Covering a molecule with small reduced density matrices: the valence electrons of FeH₃⁻

FeH₃⁻, trigonal planar at the metal. It lies in the xz plane. Bond lengths in Å: Fe–H2, Fe–H3, Fe–H4 1.60. We keep 12 electrons in 9 localized ROHF/def2-SVP orbitals of the triplet, and freeze the other 18. Filled in the mean field: 1 = dxy(Fe), 2 = dyz(Fe), 3 = σ(Fe–H2), 4 = σ(Fe–H3), 5 = σ(Fe–H4). Half filled: 6 = d(Fe), 7 = d′(Fe). Empty: 8 = dxz(Fe), 9 = s(Fe) − s(H2) − s(H3) − s(H4).

H = Σ h_pq E_pq + ½ Σ (pq|rs)(E_pq E_rs − δ_qr E_ps), where E_pq = a_p†a_q + b_p†b_q, and a and b annihilate up and down electrons. Our bounds are for this finite model, defined by these rounded integrals, with h_pq = h_qp, (pq|rs) = (qp|rs) = (rs|pq) and all others zero. Repulsion integrals under 15 were replaced by their mean field. All energies are in millihartree.
h11 = −6453, h22 = −6454, h33 = −3593, h44 = −3634, h55 = −3634, h66 = −6371, h77 = −6344, h88 = −6250, h99 = −3084, h34 = −26, h35 = −26, h36 = −617, h37 = −157, h39 = −84, h45 = −29, h46 = 300, h47 = −154, h48 = 587, h49 = −83, h56 = 300, h57 = −154, h58 = −587, h59 = −83, h67 = 1, h79 = −601
(11|11) = 895, (11|22) = 826, (11|33) = 331, (11|44) = 348, (11|55) = 348, (11|66) = 815, (11|77) = 832, (11|88) = 799, (11|99) = 345, (22|22) = 895, (22|33) = 348, (22|44) = 340, (22|55) = 340, (22|66) = 815, (22|77) = 833, (22|88) = 798, (22|99) = 345, (33|33) = 539, (33|44) = 205, (33|55) = 205, (33|66) = 342, (33|77) = 333, (33|88) = 343, (33|99) = 297, (44|44) = 540, (44|55) = 208, (44|66) = 350, (44|77) = 337, (44|88) = 353, (44|99) = 298, (55|55) = 540, (55|66) = 350, (55|77) = 337, (55|88) = 353, (55|99) = 298, (66|66) = 872, (66|77) = 790, (66|88) = 817, (66|99) = 340, (77|77) = 866, (77|88) = 774, (77|99) = 344, (88|88) = 836, (88|99) = 342, (99|99) = 293
(12|12) = 34, (16|16) = 33, (17|17) = 24, (18|18) = 33, (26|26) = 34, (27|27) = 24, (28|28) = 32, (36|36) = 20, (39|39) = 44, (48|48) = 25, (49|49) = 44, (58|58) = 25, (59|59) = 44, (67|67) = 36, (68|68) = 18, (78|78) = 35, (79|79) = 25
(11|36) = 85, (11|37) = 23, (11|39) = 20, (11|46) = −48, (11|47) = 27, (11|48) = −86, (11|49) = 18, (11|56) = −48, (11|57) = 27, (11|58) = 86, (11|59) = 18, (11|67) = −17, (11|79) = 103, (22|36) = 89, (22|37) = 29, (22|39) = 18, (22|46) = −41, (22|47) = 24, (22|48) = −88, (22|49) = 20, (22|56) = −41, (22|57) = 24, (22|58) = 88, (22|59) = 20, (22|67) = 17, (22|79) = 103, (33|39) = −90, (33|46) = −15, (33|48) = −21, (33|49) = 15, (33|56) = −15, (33|58) = 21, (33|59) = 15, (33|79) = 16, (44|36) = 22, (44|39) = 15, (44|48) = 25, (44|49) = −90, (44|58) = 25, (44|59) = 16, (44|79) = 16, (44|89) = −26, (55|36) = 22, (55|39) = 15, (55|48) = −25, (55|49) = 16, (55|58) = −25, (55|59) = −90, (55|79) = 16, (55|89) = 26, (66|36) = 95, (66|37) = 27, (66|39) = 15, (66|46) = −48, (66|47) = 27, (66|48) = −90, (66|49) = 16, (66|56) = −48, (66|57) = 27, (66|58) = 90, (66|59) = 16, (66|79) = 97, (77|36) = 83, (77|37) = 26, (77|39) = 20, (77|46) = −43, (77|47) = 25, (77|48) = −84, (77|49) = 20, (77|56) = −43, (77|57) = 25, (77|58) = 84, (77|59) = 20, (77|79) = 107, (88|36) = 87, (88|37) = 27, (88|39) = 17, (88|46) = −45, (88|47) = 26, (88|48) = −91, (88|56) = −45, (88|57) = 26, (88|58) = 91, (88|79) = 94, (99|39) = −16, (99|49) = −16, (99|59) = −16, (99|79) = 16
(12|78) = 16, (16|28) = −15, (18|26) = 15, (48|49) = −21, (58|59) = 21

We want to raise a lower bound on the energy E of the lowest triplet by treating small clusters of orbitals exactly. Which clusters should they be, and how much does it matter that they agree where they overlap? The variational 2-RDM (two-electron reduced density matrix) lower bound, or bootstrap, is a semidefinite program. Its unknowns are the one- and two-body moments (expectation values), and it minimizes ⟨H⟩ under conditions that the true state meets. The moments that it finds, the minimizer, need not be those of any state. They can be taken real, and averaged over spin rotations and the changes of orbitals' signs that leave H unchanged. For an open shell, averaging over rotations makes the program smaller but the bound weaker. We start with the sum rules ⟨N⟩ = 12, ⟨E_pq N⟩ = 12⟨E_pq⟩ and ⟨S²⟩ = 2, and with ⟨O†O⟩ ≥ 0 for every O that removes two electrons (the P condition), adds two (Q) or moves one (G). At each step we try several further conditions, and keep the cheapest that gains at least two thirds as much as the best.

For orbital 1, say, n1 = E11, m1 = 2 − n1, q1 = n1 − 1, S1 is its spin, and z1, s1 and d1 project on zero, single and double occupation. A configuration lists the number of electrons in each orbital. The upper bound comes from a trial state, here the lowest triplet eigenvector, at −31638.032. Its main configurations, with their weights rounded down, are 222221100 82.7%, 112222110 10.2%, 022221120 2.4%, 202221120 2.2%, 112221210 1.4%, 222201102 0.09%. Numbers are computed in floating point unless they are called proved. Proved bounds are rounded outwards. Unproved energies and gains can be off by 1 in their last digit, as we round them so that they add up. Working uses the printed numbers, an expectation value given without working uses the unrounded moments, and a 0 may be a small number rounded.

Step 1. P, Q and G give −31678.640, which leaves a gap of 40.608. We show a few of the moments, rounded, in units of 10⁻³. We mostly pick ones that differ a lot from the trial state's, or that a test below depends on.
moment | meaning | trial state | minimizer
n8 | electrons in dxz(Fe) | 219 | 631
q6 | excess electrons in d(Fe) | 104 | 221
s7 | d′(Fe) singly occupied | 985 | 640
m1q7 | holes in dxy(Fe) times excess electrons in d′(Fe) | 15 | 319
m2q7 | holes in dyz(Fe) times excess electrons in d′(Fe) | 15 | 318
q6n8 | excess electrons in d(Fe) times electrons in dxz(Fe) | 104 | −287
E76 | an electron from d(Fe) to d′(Fe) | −4 | −6
Against the trial state, the minimizer changes the terms of H that move no electrons by +28.05. Among the others, it saves most on moving an electron from d(Fe) to d′(Fe) (−8.17), then a pair from d′(Fe) to dxz(Fe) (−7.49), then a pair from d(Fe) to dxz(Fe) (−6.69).

Erdahl's T1 condition is ⟨O†O + OO†⟩ ≥ 0 for any sum O of products of three annihilators. The three-body terms cancel. T2 is like T1, but for products of a creator followed by two annihilators. The negative eigenvalues of the whole T1 matrix, over spin orbitals, add up to −1169 in those units, with most weight on products of the orbitals 668 (16%), 268 (13%), 168 (11%) and 688 (8%). Those of T2 add up to −4918, led by 7†68 (5%), 1†68 (4%), 2†68 (4%) and 8†68 (2%).

To find the numbered tests, we scan thousands of simple inequalities at the minimizer, and pick a few that it breaks, favouring short ones with a large estimated gain.

(1) An odd number of electrons in σ(Fe–H4), dxz(Fe) and orbital 9 leaves a net spin. With Y = m5 − 2 q6 − n8 − n9 + 1 and T = S5 + S8 + S9, Y + 2Tz is odd, so its square is at least 1, and averaging over rotations gives 3Y² + 4T² ≥ 3.
⟨Y²⟩ = ⟨5 + 3 m5 − 4 q6 − n8 − n9 + 2 z5 − 4 s6 + 2 d8 + 2 d9 − 4 m5q6 − 2 m5n8 − 2 m5n9 + 4 q6n8 + 4 q6n9 + 2 n8n9⟩ = 5000 + 3(31) − 4(221) − 631 − 42 + 2(9) − 4(576) + 2(178) + 2(18) − 4(−1) − 2(45) − 2(38) + 4(−287) + 4(−9) + 2(42) = 380
⟨T²⟩ = ⟨¾ s5 + ¾ s8 + ¾ s9 + 2 S5·S8 + 2 S5·S9 + 2 S8·S9⟩ = ¾(14) + ¾(275) + ¾(6) + 2(−7) + 2(−1) + 2(−4) ≈ 197
⟨3Y² + 4T² − 3⟩ = 3(380) + 4(197) − 3000 = −1072, which is impossible. The trial state gives 1272.

(2) X = m1 + m2 − q7, or 5 less the electrons in dxy(Fe), dyz(Fe) and d′(Fe), takes integer values, so X² ≥ X.
⟨X⟩ = ⟨m1 + m2 − q7⟩ = 495 + 508 − 188 = 815
⟨X²⟩ = ⟨1 + m1 + m2 + 2 z1 + 2 z2 − s7 + 2 m1m2 − 2 m1q7 − 2 m2q7⟩ = 1000 + 495 + 508 + 2(29) + 2(23) − 640 + 2(270) − 2(319) − 2(318) = 733
⟨½X(X − 1)⟩ = ½(733) − ½(815) = −41, which is impossible. The trial state gives 153.

We can ask that a few orbitals have a positive reduced density matrix, with only the electron numbers and spins that the other orbitals can complete. Its higher moments are new unknowns, shared with any other condition on those orbitals.
A condition's cost is its number of Lagrange multipliers: one for an equation or inequality, and r(r + 1)/2 for each spin block with r rows, which makes 10044 for P, Q and G. Its least eigenvalue is that of its matrix at the current minimizer, in the moments' units, with a row for each distinct product of operators. Its gain is the rise in the bound when we add it and solve again. A density matrix has a row for each allowed state. Higher moments are chosen to make the least eigenvalue as large as possible, even where kept conditions share them.
We rank the small sets of orbitals by an estimate of their gain, and try the leading ones and a few others. Once we have kept two sets of four orbitals, we rank only sets of three, and try a set of four only if a test points to it or it was a runner-up in the last step.
condition | cost | least eigenvalue | gain
density matrix of {1,2,7} | 104 | −1.4 | 1.122
density matrix of {1,7,8} | 104 | −6.6 | 0.534
density matrix of {2,4,5} | 104 | −0.63 | 0.180
density matrix of {3,5,8} | 104 | −0.06 | 0.020
density matrix of {6,7,8} | 104 | −9.2 | 1.207
density matrix of {1,2,6,8} | 879 | −3.5 | 8.961
density matrix of {1,6,7,8} | 879 | −2.7 | 8.117
density matrix of {5,6,8,9} | 879 | −0.84 | 1.479
We keep the density matrix of {1,2,6,8}, and the gap falls to 31.647.

T2′ extends T2 by letting each of its two squares add its own single annihilators, on any of the same orbitals, to O. Braces limit O to some orbitals. Doublet or quartet limits O to that spin. An independent density matrix keeps its higher moments to itself, which matters only if it has two or more orbitals in common with another. Three-positivity is ⟨O†O⟩ ≥ 0 for every O with terms of degree one and three, with the three-body moments as new unknowns.
How much of that density matrix was needed? Each of these follows from it, and is tried in its place.
condition | cost | least eigenvalue | gain | part of its gain
T1 on {1,2,6,8} | 220 | −104 | 2.391 | 27%
quartet T2 on {1,2,6,8} | 300 | 36 | 0.000 | 0%
density matrices of {1,2,6}, {1,2,8}, {1,6,8} and {2,6,8} | 416 | −5.0 | 0.847 | 9%
independent density matrices of {1,2,6}, {1,2,8}, {1,6,8} and {2,6,8} | 416 | – | 0.847 | 9%
T2′ on {1,2,6,8} | 2928 | −189 | 5.841 | 65%
T1 on {1,2,6,8} plus T2′ on {1,2,6,8} | 3148 | – | 5.885 | 66%
three-positivity on {1,2,6,8} | 5732 | −103 | 6.403 | 71%

Step 2.
moment | meaning | trial state | minimizer
m2 | holes in dyz(Fe) | 166 | 611
s7 | d′(Fe) singly occupied | 985 | 501
S2·S4 | spin correlation of dyz(Fe) and σ(Fe–H3) | 0 | −22
S2·S5 | spin correlation of dyz(Fe) and σ(Fe–H4) | 0 | −22
E76 | an electron from d(Fe) to d′(Fe) | −4 | −8

(3) The spin of σ(Fe–H4) can't pair fully with dxy(Fe), dyz(Fe) and d(Fe) at once. They have spin j ≤ 3/2, and its product with a spin ½ is at least −(j + 1)/2. So S5·(S1 + S2 + S6) ≥ −(5/4) s5.
⟨(5/4) s5 + S1·S5 + S2·S5 + S5·S6⟩ = (5/4)(17) + (−15) + (−22) + (−9) = −24.75, which is impossible. The trial state gives 0.9.

(4) W = 2 S2·S4 + S1·S4 vanishes unless σ(Fe–H3) has an unpaired electron. If only orbital 2 has one too, W ≥ −3/2, and if only 1 has, W ≥ −¾. If both have, W is ¾ in the quartet and −¾ ± ½√3 in the doublets. So, rounding down, W ≥ −(13/8) s4.
⟨(13/8) s4 + 2 S2·S4 + S1·S4⟩ = (13/8)(17) + 2(−22) + (−15) ≈ −31, which is impossible. The trial state gives 1.1.

condition | cost | least eigenvalue | gain if independent | gain
density matrix of {1,2,4} | 104 | −0.61 | 0.258 | 0.258
density matrix of {1,6,9} | 104 | −0.38 | 0.094 | 0.142
density matrix of {1,7,8} | 104 | −9.2 | 0.999 | 1.135
density matrix of {2,7,8} | 104 | −9.2 | 1.054 | 1.285
density matrix of {6,7,8} | 104 | −9.7 | 1.578 | 1.648
density matrix of {1,2,5,6} | 879 | −0.21 | 0.451 | 0.496
density matrix of {1,2,7,8} | 879 | −2.6 | 6.588 | 7.042
density matrix of {1,6,7,8} | 879 | −2.7 | 7.353 | 7.930
We keep the density matrix of {1,6,7,8}, and the gap falls to 23.717.

Step 3.
moment | meaning | trial state | minimizer
n8 | electrons in dxz(Fe) | 219 | 660
s7 | d′(Fe) singly occupied | 985 | 566
z4 | σ(Fe–H3) empty | 2 | 10
S2·S4 | spin correlation of dyz(Fe) and σ(Fe–H3) | 0 | −24
E12E86 | electrons from dyz(Fe) to dxy(Fe) and from d(Fe) to dxz(Fe) | 1 | −241

The negative eigenvalues of T1 add up to −241, led by 469 (16%), 569 (16%), 489 (12%) and 589 (12%). Those of T2 add up to −2216, led by 2†49 (3%), 2†59 (3%), 9†69 (2%) and 7†68 (2%).

(5) The spin of dyz(Fe) can couple to σ(Fe–H3) only while that holds one electron, and S2·S4 is −¾ in a singlet and ¼ in a triplet. So S2·S4 ≥ −¾ s4.
⟨¾ s4 + S2·S4⟩ = ¾(18) + (−24) = −10.5, which is impossible. The trial state gives 0.5.

condition | cost | least eigenvalue | gain if independent | gain
density matrix of {2,4} | 15 | −1.7 | – | 0.126
density matrix of {2,4,5} | 104 | −0.80 | – | 0.498
density matrix of {2,4,6} | 104 | −0.76 | 0.327 | 0.338
density matrix of {2,4,9} | 104 | −0.51 | – | 0.217
density matrix of {3,5,8} | 104 | −0.13 | – | 0.044
density matrix of {1,2,7,8} | 879 | −0.89 | 3.976 | 4.688
We keep the density matrix of {1,2,7,8}, and the gap falls to 19.029.

Step 4.
moment | meaning | trial state | minimizer
d9 | orbital 9 doubly occupied | 3 | 22
m2 | holes in dyz(Fe) | 166 | 643
s7 | d′(Fe) singly occupied | 985 | 473
S7·S9 | spin correlation of d′(Fe) and orbital 9 | 0 | −17
E76 | an electron from d(Fe) to d′(Fe) | −4 | 17
Against the trial state, the minimizer changes the terms of H that move no electrons by +49.87. Among the others, it saves most on moving an electron from d(Fe) to d′(Fe) (−10.68), then an electron from d′(Fe) to orbital 9 (−7.88), then an electron from σ(Fe–H3) to dxz(Fe) (−5.68).

(6) W = 2 S7·S9 + S8·S9 vanishes unless orbital 9 has an unpaired electron. If only orbital 7 has one too, W ≥ −3/2, and if only 8 has, W ≥ −¾. If both have, W is ¾ in the quartet and −¾ ± ½√3 in the doublets. So, rounding down, W ≥ −(13/8) s9.
⟨(13/8) s9 + 2 S7·S9 + S8·S9⟩ = (13/8)(8) + 2(−17) + (−13) = −34, which is impossible. The trial state gives 3.4.

condition | cost | least eigenvalue | gain if independent | gain
density matrix of {2,4,5} | 104 | −0.81 | – | 0.447
density matrix of {2,4,6} | 104 | −0.81 | 0.332 | 0.366
density matrix of {4,6,8} | 104 | −0.35 | 0.169 | 0.187
density matrix of {4,7,9} | 104 | −0.56 | – | 0.556
density matrix of {5,7,9} | 104 | −0.56 | – | 0.556
density matrix of {7,8,9} | 104 | −0.74 | 0.692 | 0.990
We keep the density matrix of {7,8,9}, and the gap falls to 18.039.

In one more step we solve with 7 conditions, but the one that we would keep narrows the gap by only 4%. We stop without it.

These four additions cost 2741. Leaving out each addition in turn would lose 6.750, 5.242, 4.788 and 0.990. For comparison, P, Q and G would leave 33.298 with all of T1 at a cost of 32490, or 11.262 with all of T2′ at a cost of 332028.

For the member of the multiplet with Sz = S, which S₊ annihilates, instead of the average over rotations, P, Q and G alone would cost 29151 and leave an energy gap of 17.242.

For the conditions that we kept, the Lagrange multipliers write H as a constant plus terms with nonnegative expectation values (a sum-of-squares certificate, too long to print). Rounding them and the trial state, checking in exact arithmetic and rounding the result outwards proves −31656.072 ≤ E ≤ −31638.032.
Evaluating the certificate in the trial state shows where the remaining gap is, rounded so as to add up: 0.348 in P, 4.747 in Q, 6.869 in G, 1.779 in the density matrix of {1,2,6,8}, 1.092 in the density matrix of {1,6,7,8}, 2.975 in the density matrix of {1,2,7,8} and 0.229 in the density matrix of {7,8,9}.